Bounds on the spin states of a linear σ bridge between a t₂g³ ion with an empty e_g orbital and an e_g² ion

The cluster has seven orbitals and seven electrons, with model parameters in eV:
- ion A: orbitals xz, yz, xy and z² at ε = −2.8, with z² raised by 2; U = 4, J = 0.8
- ligand L: orbital z at ε = −4; U = 4
- ion B: orbitals z² and x²−y² at ε = −3.4; U = 4, J = 0.8
Each atom has Σ εᵢnᵢ + U Σ nᵢ↑nᵢ↓, plus Kanamori's (U − 5J/2)nᵢnⱼ − 2J Sᵢ·Sⱼ + J(c†ᵢ↑c†ᵢ↓cⱼ↓cⱼ↑ + h.c.) for each pair of its orbitals. The hopping −t Σσ (c†ᵢσ cⱼσ + h.c.) has t = 1 for A(z²)–L(z) and B(z²)–L(z).

E(S) is this finite model's lowest energy with total spin S, measured from −12.8 eV, the rounded minimum without hopping. Which spin is lowest, and how much of the Hilbert space does a proof need?

Bounds are rounded outwards (lower ones down, upper ones up, after a tiny safety margin that can shift even round values). Differences and percentages come from the printed numbers.

Write n(s) for an atom with n electrons and spin s. The atomic multiplets used below are
- A: 3(3/2) at −3.6; 3(1/2) at −1.2; 4(2) at 0.4; 4(1) at 3.6; 5(3/2) at 10.8
- L: 0(0) at 0; 1(1/2) at −4; 2(0) at −4
- B: 1(1/2) at −3.4; 2(1) at −5.2; 2(0) at −3.6; 3(1/2) at −2.2

Sort the states of spin S into classes by the multiplet on each atom. If a state's parts have lengths xₖ, then ⟨H⟩ ≥ Σ fₖxₖ² − 2Σ τₖₗxₖxₗ, where fₖ is class k's atomic energy and τₖₗ, for l < k, is the norm of the hopping between two classes. So this comparison matrix's lowest eigenvalue bounds E(S) from below. H also conserves the parity of the electron count in each of {A(z²), L(z), B(z²)}, A(xz), A(yz), A(xy) and B(x²−y²), so each parity sector can have its own matrix, and E(S) is at least the least of their bounds. Numerically a lowest state lies in (odd, odd, odd, odd, odd) for S = 1/2, 3/2 and 5/2. There the matrix has 19 classes for S = 1/2, 19 classes for S = 3/2 and nine classes for S = 5/2, of which the table lists the main ones.

class | A L B | f | τ to earlier rows, S = 1/2 | τ to earlier rows, S = 3/2 | τ to earlier rows, S = 5/2 | x² at the bound, S = 5/2 | true weight
1 | 3(3/2) 2(0) 2(1) | 0 | – | – | – | 0.851 | 0.858
2 | 3(3/2) 2(0) 2(0) | 1.6 | no such state | – | no such state | – | –
3 | 3(1/2) 2(0) 2(1) | 2.4 | – | – | no such state | – | –
4 | 3(3/2) 1(1/2) 3(1/2) | 3 | 1.00 to 1 | 1.00 to 1, 1.00 to 2 | 1.00 to 1 | 0.070 | 0.070
5 | 4(2) 1(1/2) 2(1) | 4 | 1.12 to 1 | 1.12 to 1 | 1.12 to 1 | 0.063 | 0.058
6 | 3(1/2) 1(1/2) 3(1/2) | 5.4 | 1.00 to 3 | 1.00 to 3 | no such state | – | –
7 | 4(2) 1(1/2) 2(0) | 5.6 | no such state | 1.12 to 2 | – | 0.0001 | 0.00008
8 | 4(2) 2(0) 1(1/2) | 5.8 | no such state | 1.22 to 5, 0.707 to 7 | 1.22 to 5, 0.707 to 7 | 0.002 | 0.001
9 | 4(1) 1(1/2) 2(1) | 7.2 | 0.866 to 1, 1.22 to 3 | 0.866 to 1, 1.22 to 3 | 0.866 to 1 | 0.011 | 0.011
10 | 4(1) 1(1/2) 2(0) | 8.8 | – | 0.866 to 2 | no such state | – | –
11 | 4(1) 2(0) 1(1/2) | 9 | 1.22 to 9, 0.707 to 10 | 1.22 to 9, 0.707 to 10 | no such state | – | –
12 | 4(2) 0(0) 3(1/2) | 11 | no such state | 1.00 to 4, 1.22 to 5, 0.707 to 7 | 1.00 to 4, 1.22 to 5, 0.707 to 7 | 0.002 | 0.002
13 | 4(1) 0(0) 3(1/2) | 14.2 | 1.00 to 4, 1.00 to 6, 1.22 to 9, 0.707 to 10 | 1.00 to 4, 1.00 to 6, 1.22 to 9, 0.707 to 10 | no such state | – | –
14 | 5(3/2) 0(0) 2(1) | 18.4 | 1.12 to 5, 0.866 to 9 | 1.12 to 5, 0.866 to 9 | 1.12 to 5, 0.866 to 9 | 0.0004 | 0.0004
the rest | … | … | … | … | … | 0.00002 | 0.00001

With their entries unrounded, the whole matrices' lowest eigenvalues are at least −0.6671, −0.7517 and −0.6866. Next, keep all states below a cut in f. Alone they give an upper bound. Keeping their coupling to the rest, whose own block is replaced by floors from its comparison matrix, gives a lower bound. For S = 5/2 the cuts keep 1, 4, 21, 31 and 42 of 48 states. The last row is a verified diagonalization, and the others took 2.8 s in all.

method | E(1/2) | E(3/2) | E(5/2)
classes by charge alone | ≥ −1.0924 | ≥ −1.1103 | ≥ −0.7729
classes by multiplet | ≥ −0.6673 | ≥ −0.7986 | ≥ −0.6872
classes by multiplet and parity | ≥ −0.6671 | ≥ −0.7517 | ≥ −0.6866
cut at 1 eV | [−0.668, 0.001] | [−0.752, 0.001] | [−0.687, 0.001]
cut at 3 eV | [−0.668, 0.001] | [−0.752, 0.001] | [−0.687, 0.001]
cut at 6 eV | [−0.668, −0.555] | [−0.685, −0.558] | [−0.674, −0.562]
cut at 10 eV | [−0.6577, −0.6413] | [−0.6637, −0.6432] | [−0.6733, −0.6465]
cut at 16 eV | [−0.6577, −0.6512] | [−0.6637, −0.6570] | [−0.6733, −0.6664]
all states | [−0.65769, −0.65768] | [−0.66360, −0.66359] | [−0.67329, −0.67328]

For S = 5/2 the multiplet bound in the sector shown misses the last row's upper end by 0.01332 eV, or 2.0% of |E(5/2)|, which measures the gain from hopping. Making the true state's couplings between classes all negative changes nothing, so the slack comes from its parts not attaining the norms and floors. The ground state is a sextet, as the same diagonalization puts the spins not shown at or above 3.999 eV, and the quartet is 9.68 to 9.70 meV higher. Given its upper bound, the rows down to the cut at 10 eV already exclude the other spins shown. Comparing the bounds by multiplet and parity with each other would wrongly favour S = 3/2. Successive intervals from S = 1/2 are in the ratio 1 : 1.64, where a Heisenberg coupling gives 1 : 5/3 and pure double exchange gives equal ones.

With every hopping scaled, the bound by multiplet and parity and a numerical eigenvector give these brackets.

factor | E(1/2) | E(3/2) | E(5/2) | width/|E(5/2)|
0.25 | [−0.04644, −0.04639] | [−0.04694, −0.04643] | [−0.04657, −0.04648] | 0.19%
0.5 | [−0.18099, −0.18033] | [−0.1883, −0.1808] | [−0.1828, −0.1816] | 0.66%
1.5 | [−1.371, −1.327] | [−1.646, −1.348] | [−1.430, −1.382] | 3.5%
2 | [−2.248, −2.120] | [−2.779, −2.170] | [−2.344, −2.243] | 4.5%